Densest packings on the stretched diamond lattice that avoid given separations

The infinite stretched diamond lattice has sites (0,0,0), (1,1,1), repeated with periods (2,2,0), (2,−2,0) and (2,0,2), with metric R² = x² + y² + 3z². Each site has an occupation n = 0 or 1. Pairs fall into symmetry classes, and no two particles may form a pair of an excluded class.

class | R² | example | pairs per site
2 | 8 | (0,0,0) to (2,2,0) | 2
3 | 13 | (0,0,0) to (−3,1,1) | 4
6 | 29 | (0,0,0) to (5,1,1), Δz = ±1 | 4
6′ | 29 | (0,0,0) to (−1,1,3), Δz = ±3 | 2

Bound the greatest density θ of this hard-core gas, over all configurations, when the excluded classes are {3}, {2, 3}, {2, 3, 6} or {2, 3, 6, 6′}.

An inequality that holds in every state of a small cluster can be averaged over all the cluster's symmetry images. That makes it a linear constraint on θ = ⟨n⟩ in any configuration, periodic or not. Below, a, b, c, … are the values on a cluster's sites, in order, and brackets give the classes of their pairs.

Excluding {3}.
On the pair a (0,0,0), b (−3,1,1) [excluded], ⟨(1−a)(1−b)⟩ = 1 − 2θ ≥ 0. Hence θ ≤ 1/2.
With particles only where x ≡ 1 mod 2 (2-site cell, space group I-4m2), θ = 1/2 is attained.

Excluding {2, 3}.
On the triangle a (0,0,0), b (2,2,0), c (3,−1,1) [all pairs excluded], only one particle fits, so 1 − 3θ ≥ 0. Hence θ ≤ 1/3.
On a (1,−1,−1), b (−1,1,−1), c (0,−4,0), d (−2,−2,0), e (2,−2,0), f (−4,0,0), g (0,0,0), k (4,0,0), l (−2,2,0), m (2,2,0), o (0,4,0), p (−3,−3,1), r (1,−3,1), s (−1,−1,1), t (3,−1,1), u (−3,1,1), v (1,1,1), w (−1,3,1), β (3,3,1), γ (0,−2,2), ζ (−2,0,2), η (2,0,2), κ (0,2,2), add these lines, whose means follow the arrows:
  −(c + f + k + o + r + t + u + w) − 2(a + b + d + g + m + s + v + γ + ζ + η + κ) → −30θ
  2(γκ + ζη) − (rv + st + sw + uv) → 0, in a further class 4′, with R² = 16
  cv + fv + ks + os − (ep + eβ + lp + lβ) → 0, in a further class 6, with R² = 29
Over 4,128 allowed states the least sum is −8, so 4 − 15θ ≥ 0. Hence θ ≤ 4/15.
With particles only where 5x + 3y ≡ 0, 2, 7, 9 mod 15 (30-site cell, space group Fddd), θ = 4/15 is attained.

Excluding {2, 3, 6}.
On the parallelogram a (0,0,0), b (2,2,0), c (−3,1,1), d (−1,3,1) [all pairs excluded], only one particle fits, so 1 − 4θ ≥ 0. Hence θ ≤ 1/4.
With particles only where y ≡ 1 mod 4 (4-site cell, space group C222), θ = 1/4 is attained.

Excluding {2, 3, 6, 6′}. The bound θ ≤ 1/4 still holds.
With the same packing, θ = 1/4 is attained.

excluded classes | sites in the largest cluster that the bound uses | upper bound | packing's density | gap relative to that density
{3} | 2 | 1/2 | 1/2 | 0
{2, 3} | 23 | 4/15 | 4/15 | 0
{2, 3, 6} | 4 | 1/4 | 1/4 | 0
{2, 3, 6, 6′} | 4 | 1/4 | 1/4 | 0